A gap by homotopy, when a simple bound is too crude: 10 electrons in 7 orbitals of chlorosilane

Chlorosilane (ClH₃Si, SMILES Cl[SiH3]). Its heavy atoms lie along y. Bond lengths in Å: Cl–Si 2.01; Si–H5 1.46. We keep 10 electrons in 7 delocalized RHF/6-31G orbitals, named by their main parts, and freeze the other 24. Filled in the mean field: 1 = s(Cl) + σ(Cl–Si), 2 = s(Cl) − σ(Cl–Si) − σ(Si–H5), 3 = s(Cl) − σ(Cl–Si) + σ(Si–H5) − pz(Cl), 4 = px(Cl) + pz(Cl), 5 = σ(Si–H5) − px(Cl) + pz(Cl). Empty: 6 = σ*(Cl–Si), 7 = σ*(Si–H5).
H = Σ h_pq E_pq + ½ Σ (pq|rs) (E_pq E_rs − δ_qr E_ps), where E_pq = a†_p↑ a_q↑ + a†_p↓ a_q↓. It is defined by its integrals rounded to whole millihartree, with h_pq = h_qp and (pq|rs) = (qp|rs) = (rs|pq). Only the (pq|pq) of at least 1 and the others of size 30 or more are shown.
h11 = −4823, h22 = −3414, h33 = −3685, h44 = −4048, h55 = −3897, h66 = −2969, h77 = −2277, h12 = −71, h13 = 51, h15 = 66, h16 = −389, h23 = −526, h25 = −343, h27 = 54, h35 = 241, h36 = 362, h56 = 114, h57 = −201, h67 = 186
(11|11) = 568, (11|22) = 331, (11|33) = 414, (11|44) = 510, (11|55) = 476, (11|66) = 371, (11|77) = 241, (22|22) = 405, (22|33) = 345, (22|44) = 298, (22|55) = 320, (22|66) = 323, (22|77) = 398, (33|33) = 384, (33|44) = 374, (33|55) = 370, (33|66) = 330, (33|77) = 305, (44|44) = 516, (44|55) = 430, (44|66) = 322, (44|77) = 213, (55|55) = 456, (55|66) = 317, (55|77) = 253, (66|66) = 360, (66|77) = 306, (77|77) = 476
(12|12) = 45, (13|13) = 74, (14|14) = 106, (15|15) = 93, (16|16) = 45, (17|17) = 4, (23|23) = 105, (24|24) = 13, (25|25) = 55, (26|26) = 33, (27|27) = 75, (34|34) = 21, (35|35) = 42, (36|36) = 48, (37|37) = 42, (45|45) = 25, (46|46) = 12, (47|47) = 1, (56|56) = 14, (57|57) = 27, (67|67) = 21
(11|16) = 84, (11|23) = 108, (11|25) = 74, (11|35) = −54, (11|36) = −68, (11|57) = 43, (22|23) = −39, (22|35) = 32, (33|23) = 43, (33|36) = −32, (44|12) = 33, (44|16) = 64, (44|23) = 101, (44|25) = 66, (44|35) = −49, (44|36) = −65, (44|57) = 39, (55|16) = 56, (55|23) = 68, (55|25) = 58, (55|35) = −42, (55|36) = −54, (55|57) = 33, (66|13) = −40, (66|27) = −33, (77|12) = −40, (77|23) = −104, (77|25) = −71, (77|26) = 30, (77|27) = 45, (77|35) = 54, (77|36) = 40, (77|37) = −49, (77|57) = −49
(12|13) = 40, (12|23) = 30, (23|25) = 62, (23|35) = −43, (23|36) = −43, (23|57) = 37, (27|37) = −47, (27|57) = −31

The aim is a proved window on the lowest singlet level of one symmetry, starting from an operator below H whose levels can be written down. The exact low levels and their states were computed first, by diagonalization. No proof relies on them, but they were used to pose the problem, and help to choose the symmetry, where to start, which bounds to try or keep and when to stop. A ket such as |2222ud0⟩ is the normalized, spin-adapted configuration with those occupations n1, n2, …, where u and d are single electrons that raise and lower the running spin by ½ (Condon–Shortley phases, creators in orbital order). Numbers are shown rounded, so 0.00 need not be exactly zero, and bounds are rounded outwards. Any number whose inputs aren't all shown comes from unrounded values, and a list of the lowest or largest may stop within a tie.

Setting up
Every term of H conserves the parity of n4. E₁ ≤ E₂ ≤ … are the levels of H on the 126 singlet configurations of 10 electrons with n4 even.
Measure energies from ⟨2222200|H|2222200⟩ = −23091. The mean field of |2222200⟩, F_pq = h_pq + Σ_r n_r [(pq|rr) − ½(pr|rq)], has F11 = −1111, F22 = −639, F33 = −537, F44 = −473, F55 = −464, F66 = 205 and F77 = 394, with the rest at most 3 in size.
The lowest diagonal energies:
  |2222200⟩ at 0
  ⟨2222ud0|H|2222ud0⟩ = F66 − F55 − (55|66) + 2(56|56) = 205 + 464 − 317 + 2·14 = 380
  ⟨22u22d0|H|22u22d0⟩ = F66 − F33 − (33|66) + 2(36|36) = 205 + 537 − 330 + 2·48 = 508
  |2u222d0⟩ at 587

A trial state for E₁
Let ψ be the normalized lowest state in a trial space of selected configurations, with the mean μ (an upper bound), the residual r = (H − μ)ψ and the variance σ² = |r|². Select |2222200⟩. Then μ = 0.0 and σ² = 26000. Adding a configuration f, with residual r and Δ = H_ff − μ, should lower μ by the second-order gain √(Δ²/4 + r²) − Δ/2 ≈ r²/Δ. Each addition cancels its share of σ², but brings new residuals.
Candidates to add:
  |2202220⟩: r = 48, Δ = 1004, gain 2.3, share 9%
  |2202202⟩: r = 42, Δ = 1586, gain 1.1, share 7%
  |2u22d02⟩: r = 43.8, Δ = 1542, gain 1.2, share 7%
  |2ud2202⟩: r = 66.5, Δ = 1601, gain 2.8, share 17%
  |2022220⟩: r = 33, Δ = 1227, gain 0.89, share 4%
  |2022202⟩: r = 75, Δ = 1505, gain 3.7, share 22%
  |0222220⟩: r = 45, Δ = 2166, gain 0.93, share 8%
Add all but |2022220⟩ and |0222220⟩, the best five of these for μ. Then μ = −12.5 and σ² = 10500. Choosing by share gives μ = −11.9, σ² = 10700. If the first level is E and the second is at least β > μ, then ⟨(H − E)(H − β)⟩ ≥ 0 gives Temple's bound E ≥ μ − σ²/(β − μ), whose last term is the loss.

Dropping every square
For any occupations ν, put ρ_pp = n_p − ν_p and, for p < q, ρ_pq = E_pq + E_qp. With a and b running over these pairs, H = c + Σ u_a ρ_a + W, where W = ½ Σ (a|b) ρ_a ρ_b and u_pq = h_pq + Σ_r [ν_r (pq|rr) − ½(pr|rq)]. Any part of W with a positive definite matrix is a sum of squares and can be dropped, as in Onsager's argument.
Take ν from |2222200⟩, so that u_pq = F_pq + ½ Σ_r (ν_r − 1)(pr|rq):
  u11 = −1111 + ½(568 + 45 + 74 + 106 + 93 − 45 − 4) = −692.5
  u22 = −639 + ½(45 + 405 + 105 + 13 + 55 − 33 − 75) = −381.5
  u33 = −537 + ½(74 + 105 + 384 + 21 + 42 − 48 − 42) = −269
  u44 = −473 + ½(106 + 13 + 21 + 516 + 25 − 12 − 1) = −139
  u55 = −464 + ½(93 + 55 + 42 + 25 + 456 − 14 − 27) = −149
  u66 = 205 + ½(45 + 33 + 48 + 12 + 14 − 360 − 21) = 90.5
  u77 = 394 + ½(4 + 75 + 42 + 1 + 27 − 21 − 476) = 220
  u12 = 1 + ½(11 − 20 + 16 + 19 + 20 + 10 + 6) = 32
  u13 = 2 + ½(−23 + 30 + 3 + 12 + 11 + 22 − 2) = 28.5
  u16 = 3 + ½(84 − 25 − 19 + 17 + 17 − 23 + 4) = 30.5
  u23 = 0 + ½(40 − 39 + 43 + 13 − 21 − 18 + 47) = 32.5
  u25 = 1 + ½(27 − 27 − 43 + 7 + 58 − 4 + 31) = 25.5
  u26 = 0 + ½(−5 + 22 − 43 − 1 − 11 − 20 − 3) = −30.5
  u35 = 1 + ½(−19 + 62 − 18 − 5 − 42 − 9 − 26) = −27.5
  u36 = −3 + ½(−21 − 17 − 32 − 5 + 2 − 8 − 10) = −48.5
  u57 = −1 + ½(11 − 18 − 12 + 4 + 33 − 6 + 49) = 29.5
  u15 = 2.5, u17 = −2, u27 = 21, u37 = −6, u56 = −9.5, u67 = −3.5
There W has the mean ½ Σ (pq|pq)⟨ρ_pq²⟩ = 45 + 4 + 33 + 75 + 48 + 42 + 12 + 1 + 14 + 27 = 301, so c = −301. The rounded matrix (a|b) is positive definite, by an exact check, once 1.5 is added to each (pq|pq) with p < q. As ρ_pq² ≤ 4, this shows that W ≥ −½·1.5·4·21 = −63. That leaves the one-electron operator 2898 + Σ u_pq E_pq. Rotating the orbitals within each symmetry to diagonalize u turns its diagonal into −698.9, −393.5, −268.4, −139.0, −144.3, 100.2 and 223.5. The lowest fillings in this sector:
  2222200, one singlet: 2898 − 2·698.9 − 2·393.53 − 2·268.36 − 2·139.0 − 2·144.34 = −390.3
  2222110, one singlet: −390.3 + 144.3 + 100.2 = −145.8
  2222101, one singlet: −390.3 + 144.3 + 223.5 = −22.5
  2212210, one singlet: −390.3 + 268.36 + 100.16 = −21.8
  2220220, one singlet: −390.3 + 2·139.0 + 2·100.16 = 88.0
  2222020, one singlet: −390.3 + 2·144.3 + 2·100.2 = 98.7
So E₁ ≥ −391, E₂ ≥ −146, E₄ ≥ −22 and E₅ ≥ 88. With β = −146, which isn't above μ, there's no bound yet.

Putting the squares back gradually
Call that one-electron operator B. As V = H − B ≥ 0, every level of H(s) = B + sV rises with s. So start from a level of B that is high enough, and raise s, so that the level below rises towards it. A lower bound on that level there holds for all larger s, which leaves one level fewer to follow (Goerisch's and Plum's homotopy).
The eigenvalues θ₁ ≤ θ₂ ≤ … of H in a trial space of selected configurations (Ritz values) bound the levels from above. Their unit vectors φ_k, with the largest coefficient positive, have residuals r_k = (H − θ_k)φ_k outside that space. Lehmann's bound is Temple's for m states at once. If level m + 1 is at least β > θ_m, then levels 1 to m are at least the eigenvalues, in order, of the matrix L_kl = θ_k δ_kl − r_k·r_l/√((β − θ_k)(β − θ_l)). For every s, select the 96 configurations with at most three electrons moved from |2222200⟩. Each bound is L's top eigenvalue. At each stage, scan all the remaining s up to 1, in steps of 0.02, and take the one with the highest bound plus 15s, which favours long steps. The rows show that s, up to two others near it and the one nearest the estimate. The homotopy was run from each of B's levels 3 to 8, in each of two trial spaces. The run below was picked, among those of at most four stages that raise s at least twice, for a wide gap at a low cost.
At s = 0, θ₄ = −22 belongs to 0.89|22u22d0⟩ + 0.27|2u222d0⟩ + …, in which ⟨V⟩ = 614. So it should reach β = 88 near s = 110/614 = 0.18. From the scan:
  s = 0.06: θ₄ = 26.2, L44 = 26.2 − 0.408/61.8 = 26.2, level 4 ≥ 26
  s = 0.14: θ₄ = 86.9, L44 = 86.92 − 2.48/1.08 = 84.6, level 4 ≥ 84
  s = 0.18: θ₄ = 115.9, too far
Take s = 0.14, so E₄ ≥ 84.
At s = 0.14, θ₃ = 59 belongs to 0.91|22u22d0⟩ + 0.23|2222u0d⟩ + …, in which ⟨V⟩ = 557. So it should reach β = 84 near s = 0.14 + 25/557 = 0.18. From the scan:
  s = 0.16: θ₃ = 70.2, L33 = 70.2 − 10.0/13.8 = 69.5, level 3 ≥ 69
  s = 0.18: θ₃ = 81.2, L33 = 81.19 − 11.07/2.81 = 77.25, level 3 ≥ 77
  s = 0.22: θ₃ = 102.9, too far
Take s = 0.18, so E₃ ≥ 77.
At s = 0.18, θ₂ = −45 belongs to 0.98|2222ud0⟩ − 0.19|22u22d0⟩ + …, in which ⟨V⟩ = 537. So it should reach β = 77 near s = 0.18 + 122/537 = 0.41. From the scan:
  s = 0.32: θ₂ = 28.2, L22 = 28.17 − 2.31/48.8 = 28.1, level 2 ≥ 28
  s = 0.4: θ₂ = 68.4, L22 = 68.385 − 1.03/8.615 = 68.3, level 2 ≥ 68
  s = 0.42: θ₂ = 78.3, too far
Take s = 0.4, so E₂ ≥ 68.

Closing the window on E₁
With β = 68, E₁ ≥ −12.5 − 10500/80.5 = −143. From here, aim for a window of at most 5 on E₁.

Improving the trial state for E₁
The largest |r| are 47 on |22u2d02⟩, 41 on |0222220⟩ and 35 on |u2d2220⟩. Totals above each cut:
  above 20: eight configurations, gain 5.3, share 79%
  above 10: 18 configurations, gain 6.4, share 93%
  above 5: 27 configurations, gain 6.8, share 98%
  above 3: 34 configurations, gain 6.9, share 99%
This step's goal is to bring the window on E₁ below 4.6. Of the cuts on |r| that were tried (30, 20, 10 and 5), take the highest that meets the goal. Add all above 5, and then any whose new residuals are above it, which takes the trial space from six to 38 configurations. Then μ = −19.85 and σ² = 313. So E₁ ≥ −19.846 − 312.8/87.8 = −23.41.

Result
So E₁ lies in [−23.41, −19.84], a window of 3.57. Diagonalization gives E₁ = −20.018 and E₂ = 343 (computed).